Anisotropic Rabi model: lowest level of a sector

A doublet (σz = ±1, σ₊ = σ₋† = |↑⟩⟨↓|) couples to an untruncated oscillator a. In units of a's quantum,
H = a†a + 0.5σz + 0.6(aσ₊ + a†σ₋) + 0.2(a†σ₊ + aσ₋).
Enclose the lowest energy E among the states that H connects to |0,↑⟩ (no quanta).

Bounds, which may include a small safety margin, are rounded outwards (lower ones down, upper ones up). Gaps, misses and percentage errors come from the printed numbers.

aσ₋ annihilates |0,↑⟩, and a†σ₋ and a†σ₊ alternately generate |0,↑⟩, |1,↓⟩, |2,↑⟩, |3,↓⟩, |4,↑⟩, …. In this chain d(n) = ⟨n|H|n⟩ and β(n) = ⟨n−1|H|n⟩², counting sites from 0.
|2j,↑⟩: d(2j) = 2j + 0.5, β(2j) = 0.04(2j).
|2j+1,↓⟩: d(2j+1) = (2j+1) − 0.5 = 2j + 0.5, β(2j+1) = 0.36(2j+1).
Thus d = 0.5, 0.5, 2.5, 2.5, 4.5, 4.5, 6.5, 6.5, … and β = 0, 0.36, 0.08, 1.08, 0.16, 1.8, 0.24, 2.52, ….

For any weight q > 0, a link can lower the energy by at most qψ(n)² + (β/q)ψ(n−1)², by a completed square. So H ≥ diag R, with R(n) = d(n) − q(n) − β(n+1)/q(n+1) and q(0) = 0. The weights q(2j) = 2j and q(2j+1) = 0.6(2j+1) give
R(2j) = 2j + 0.5 − 2j − 0.6 = −0.1,
R(2j+1) = 2j + 0.5 − 0.6(2j+1) − 0.04 = 0.8j − 0.14.
So R = −0.1, −0.14, −0.1, 0.66, −0.1, … and E ≥ R(1) = −0.14.

Now keep sites 0 to 3 exact. For the tail, q(2j) = 0.8(2j) and q(2j+1) = 0.8(2j+1) give
R(2j) = 2j + 0.5 − 0.8(2j) − 0.45 = 0.4j + 0.05,
R(2j+1) = 2j + 0.5 − 0.8(2j+1) − 0.05 = 0.4j − 0.35.
Beyond site 3, R(n) ≥ R(5) = 0.45 ≥ x = −0.12, so there the pivots of H − x, eliminated inwards by p(n) = d(n) − x − β(n+1)/p(n+1), are at least q(n). From q(4) = 3.2, rounding down:
p(3): 2.62 − 0.16/3.2 → 2.57
p(2): 2.62 − 1.08/2.57 → 2.199
p(1): 0.62 − 0.08/2.199 → 0.583
p(0): 0.62 − 0.36/0.583 → 0.002
All are positive, so E ≥ −0.12. The state ψ = (19, −20, 3, −1) has Σψ² = 771 and Σdψ² = 180.5 + 200 + 22.5 + 2.5 = 405.5, and the links subtract 2(380√0.36 + 60√0.08 + 3√1.08) ≥ 496.17, so ⟨H⟩ ≤ (405.5 − 496.17)/771 ≤ −0.117.

The coupling lowers the level by S = d(0) − E ≈ 0.618. Each row is a separate certificate, whose pivots keep more digits than the worked ones.
last site kept | lower (pivots) | upper (chain cut there) | gap/S | time
1 | −0.126 | −0.099 | 0.044 | 3 ms
2 | −0.1188 | −0.1154 | 0.0055 | 3 ms
3 | −0.118475 | −0.118406 | 1.1e-4 | 2 ms
4 | −0.1184584 | −0.1184532 | 8.4e-6 | 3 ms
5 | −0.118457684 | −0.118457631 | 8.6e-8 | 4 ms

The bound −0.14 misses by 3.5% of S, of which 95.8% is ⟨R⟩ − R(1) and 4.2% the dropped squares. Uncertified, ⟨a†a⟩ ≈ 0.531 and ⟨σz⟩ ≈ −0.023.

Site 0 has the same d as a neighbour, so nondegenerate perturbation theory about it doesn't exist. Without the even links (rotating-wave approximation) the lowest level is in the pair |0,↑⟩, |1,↓⟩, at 0.5 − √(0² + 0.36) ≈ −0.1000, which is too high by 3.0% of S.

With the couplings scaled by λ, new round weights, and the miss and S taken from each row's upper bound:
λ | bound from the least R | E | its miss/S
0.25 | 0.34750 | [0.34881, 0.34882] | 0.87%
0.5 | 0.19000 | [0.19539, 0.19540] | 1.8%
1.5 | −0.4900 | [−0.4441, −0.4440] | 4.9%
2 | −0.940 | [−0.788, −0.787] | 12%
3 | −2.74 | [−1.58, −1.57] | 57%